Quantum Max Cut on a pentagonal bipyramid

On 7 qubits, hᵢⱼ = (1 − SWAPᵢⱼ)/2 projects on a singlet. Bound the top eigenvalue λ of Σ hᵢⱼ over the 15 edges 1–2, 1–5, 1–6, 1–7, 2–3, 2–6, 2–7, 3–4, 3–6, 3–7, 4–5, 4–6, 4–7, 5–6, 5–7.

Bounds are rounded outwards (lower ones down, upper ones up). Percentages come from the printed bounds, and the share of λ that the matching achieves is rounded down.

Any state's score bounds λ from below. A maximum cut, {1,4,6,7} | {2,3,5}, misses 1–6, 1–7, 2–3, 4–6, 4–7, and scores 10/2 as a product state. Singlets on the matching 1–7, 2–6, 3–4 leave 1/4 on the other edges, and score 3 + 12/4 = 6.

From above, a star of d edges has Σh ≤ (d+1)/2, so the positive parts of 2⟨h⟩ − 1 form a fractional matching. Its dual, yᵢ + yⱼ ≥ 1 with y = 1/2 on every vertex, gives λ ≤ (15 + 3.5)/2 = 9.25.

Squares of Hermitian operators are nonnegative, and expand by h² = h and {hᵢⱼ, hᵢₖ} = (hᵢⱼ + hᵢₖ − hⱼₖ)/2. Images are under the 20 symmetries generated by (2 5)(3 4), (6 7) and (1 2 3 4 5).
  (3 − 2(h₁₂ + h₁₆ + h₂₆))² = 9 − 6(h₁₂ + h₁₆ + h₂₆), weight 1, 10 images
The weighted sum is ≥ 0, with constant 10×9 = 90. Each coefficient of −h should reach 12:
  1–2, 1–5, 2–3, 3–4, 4–5: 2×6 = 12
  10 edges like 1–6: 2×6 = 12
So λ ≤ 90/12 = 7.5.

Diagonalization certifies 6.80901 ≤ λ ≤ 6.80902. Measured from the lower end, the stars are 36% off and these squares 10%. At level k of a hierarchy, a semidefinite program finds the best sum of squares of degree-k polynomials in Paulis or swaps:
  Pauli level 1 (4 moments): λ ≤ 8.8568, 30% off
  swap level 1 (15 moments): λ ≤ 7.1166, 4.5% off
  Pauli level 2 (15 moments): λ ≤ 7.1165, 4.5% off
  swap level 2 (25 moments, 0.1 s): λ ≤ 6.80902, <0.001% off

Uncertified ⟨h⟩ at swap level 1 (in brackets, one of several top eigenstates, symmetrized), for one edge of each symmetry class: 0.52 (0.36) on 1–2, 0.45 (0.50) on 1–6. The relaxation puts 7.875 on the 21 pairs within {1…7}, where a total spin ≥ 1/2 allows (7 − 1)(7 + 3)/8 = 7.5. That constraint alone gives 6.9218, closing 63% of the gap.

Total spin 7/2 scores 0. For each lower total spin S, the top eigenvalue, and its bound from swap level 1 with ⟨hS²⟩ = S(S+1)⟨h⟩ imposed:
  S = 5/2, irrep [6,1], dimension 7 − 1 = 6: 3.5; bound 3.501
  S = 3/2, irrep [5,2], dimension 21 − 7 = 14: 6; bound 6.001
  S = 1/2, irrep [4,3], dimension 35 − 21 = 14: x/2 ≈ 6.809, where x² − 25x + 155 = 0; bound 6.823
Only S = 1/2 has a bound reaching λ.

By the printed squares alone, the matching achieves 6/7.5 ≥ 80.0% of λ.